Testing a bound from the variance for a cosh-type well in two-dimensional hyperbolic space

(a) A particle in two-dimensional hyperbolic space of curvature −1 has H = −∇² + V with V = (1/2) cosh⁴r (ħ²/2m = 1), where r is the distance from a fixed point. E₀ is its lowest energy. The ground state has no node, so work among radial states. Here ∇²ψ = ψ″ + ψ′ coth r, with weight sinh r. Put y = sech²r ∈ (0, 1], so that y′ = −2y tanh r, tanh²r = 1 − y and V = 1/(2y²). The state ψ = φ = sech⁵r has mean energy η and variance σ². Let C = η − σ²/14, which is Temple's formula with the gap above φ in the Pöschl–Teller problem whose lowest state is φ. Prove or refute the claim E₀ ≥ C.
(b) As in (a), with V = cosh⁴r (which becomes 1/y²).

Bounds are rounded outwards (lower ones down, upper ones up), energy variances are rounded up, and in the proof C is rounded towards E₀. Percentages come from the rounded numbers as printed.

(a) For ψ = φ = sech⁵r, (H + 20)ψ = (1/(2y²) + 30y)φ. Averaging over the normalized φ², ⟨yⁿ⁺¹⟩/⟨yⁿ⟩ = (2n + 9)/(2n + 11), so ⟨1/y⁴⟩ = 9, ⟨1/y²⟩ = 9/5, ⟨1/y⟩ = 9/7, ⟨y⟩ = 9/11 and ⟨y²⟩ = 9/13. Then
  (ψ, (H + 20)ψ) = ⟨1/(2y²) + 30y⟩ = 9/10 + 270/11 = 2799/110
  ‖(H + 20)ψ‖² = ⟨1/(4y⁴) + 30/y + 900y²⟩ = 9/4 + 270/7 + 8100/13 = 241659/364
so η = −20 + 2799/110 = 599/110 and σ² = 241659/364 − (2799/110)² < 16.5. Exactly, σ² = 4521996/275275, so C = 599/110 − (4521996/275275)/14 > 4.272. Temple's inequality would need a proof that the rest of the spectrum in this sector lies above 599/110 + 14 = 2139/110.

Take ψ = (1 − 2y/3)φ with φ = (sech r)^(9/2), so that ψ′/φ = (13y/3 − 9/2) tanh r. Averaging over the normalized φ², ⟨yⁿ⁺¹⟩/⟨yⁿ⟩ = (n + 4)/(n + 5), so ⟨1/y²⟩ = 2, ⟨1/y⟩ = 4/3, ⟨y⟩ = 4/5, ⟨y²⟩ = 2/3 and ⟨y³⟩ = 4/7. Then
  norm = ⟨1 − 4y/3 + 4y²/9⟩ = 1 − 16/15 + 8/27 = 31/135
  kinetic = ⟨81/4 − 237y/4 + 520y²/9 − 169y³/9⟩ = 81/4 − 237/5 + 1040/27 − 676/63 = 2413/3780
  potential = ⟨1/(2y²) − 2/(3y) + 2/9⟩ = 1 − 8/9 + 2/9 = 1/3
and E₀ ≤ (2413/3780 + 1/3)/(31/135) = 3673/868 < 4.232. That is less than C, so the claim is false.

A valid lower bound. For real W(r), integrating ‖ψ′ + Wψ‖² by parts gives H = A†A + U, with A = d/dr + W and U = V + div W − W², where div W = W′ + W coth r. As A†A ≥ 0, E₀ ≥ inf U, and a number lies under U if the difference can be written with no negative term. With W = (a/y + b) tanh r, U = (1/2 − a²)/y² + (a² − 2ab + 3a)/y + 2ab − b² − a + b + (b² + b)y, and inf U is largest near a = 0.707 and b = 1.15. For W = (7/(10y) + 6/5) tanh r,
  div W = 21/(10y) + 1/2 + 6y/5 and W² = 49/(100y²) + 119/(100y) − 6/25 − 36y/25
  U = 1/(100y²) + 91/(100y) + 37/50 + 66y/25
  y²(U − 23/6) = 1/100 + 91y/100 − 232y²/75 + 66y³/25 = (66/25)y(y − 58/99)² + 1/100 + 23y/5940 ≥ 0
so E₀ ≥ 23/6 > 3.833.

So 3.833 ≤ E₀ ≤ 4.232, a gap of 11% of the zero-point energy (3.59). Numerically (uncertified) E₀ ≈ 4.0931. On the same scale the lower bound misses it by 7.2%, and the upper by 3.9%. C ≈ 4.2721 lies above the numerical E₀ by 5.0% of that scale. The next level in this sector is near 14.1, against η ≈ 5.45.

(b) For ψ = φ = sech⁵r, (H + 20)ψ = (1/y² + 30y)φ. Averaging over the normalized φ², ⟨yⁿ⁺¹⟩/⟨yⁿ⟩ = (2n + 9)/(2n + 11), so ⟨1/y⁴⟩ = 9, ⟨1/y²⟩ = 9/5, ⟨1/y⟩ = 9/7, ⟨y⟩ = 9/11 and ⟨y²⟩ = 9/13. Then
  (ψ, (H + 20)ψ) = ⟨1/y² + 30y⟩ = 9/5 + 270/11 = 1449/55
  ‖(H + 20)ψ‖² = ⟨1/y⁴ + 60/y + 900y²⟩ = 9 + 540/7 + 8100/13 = 64539/91
so η = −20 + 1449/55 = 349/55 and σ² = 64539/91 − (1449/55)² < 15.2. Exactly, σ² = 4166784/275275, so C = 349/55 − (4166784/275275)/14 < 5.265. Temple's inequality would need a proof that the rest of the spectrum in this sector lies above 349/55 + 14 = 1119/55.

With W = (a/y + b) tanh r, U = (1 − a²)/y² + (a² − 2ab + 3a)/y + 2ab − b² − a + b + (b² + b)y, and inf U is largest near a = 1.00 and b = 1.29. For W = (1/y + 4/3) tanh r,
  div W = 3/y + 1/3 + 4y/3 and W² = 1/y² + 5/(3y) − 8/9 − 16y/9
  U = 4/(3y) + 11/9 + 28y/9
  y(U − 4757/900) = 4/3 − 1219y/300 + 28y²/9 = (28/9)(y − 13/20)² + (17/900)(1 − y) ≥ 0
so E₀ ≥ 4757/900 > 5.285. That exceeds C, so the claim is true here.

Upper bound. The mean energy of any trial state is at least E₀. The state ψ = (sech r)^a has ⟨yⁿ⁺¹⟩/⟨yⁿ⟩ = (2a + 2n − 1)/(2a + 2n + 1), and kinetic energy 2a²/(2a + 1). So ⟨H⟩ = 2a²/(2a + 1) + (2a − 1)/(2a − 5), which has a minimum near a = 3.92, and a = 4 gives E₀ ≤ 32/9 + 7/3 = 53/9 < 5.889.

A more flexible state does better. Take ψ = (1 − 2y/3)φ with φ = sech⁵r, so that ψ′/φ = (14y/3 − 5) tanh r. Averaging over the normalized φ², ⟨yⁿ⁺¹⟩/⟨yⁿ⟩ = (2n + 9)/(2n + 11), so ⟨1/y²⟩ = 9/5, ⟨1/y⟩ = 9/7, ⟨y⟩ = 9/11, ⟨y²⟩ = 9/13 and ⟨y³⟩ = 3/5. Then
  norm = ⟨1 − 4y/3 + 4y²/9⟩ = 1 − 12/11 + 4/13 = 31/143
  kinetic = ⟨25 − 215y/3 + 616y²/9 − 196y³/9⟩ = 25 − 645/11 + 616/13 − 196/15 = 1462/2145
  potential = ⟨1/y² − 4/(3y) + 4/9⟩ = 9/5 − 12/7 + 4/9 = 167/315
and E₀ ≤ (1462/2145 + 167/315)/(31/143) = 54583/9765 < 5.590.

So 5.285 ≤ E₀ ≤ 5.590, a gap of 6.8% of the zero-point energy (4.49). Numerically (uncertified) E₀ ≈ 5.4932. On the same scale the lower bound misses it by 4.6%, and the upper bounds 5.889 and 5.590 by 8.8% and 2.2%. C ≈ 5.2643 lies below the numerical E₀ by 5.1% of that scale. The next level in this sector is near 17.7, against η ≈ 6.35.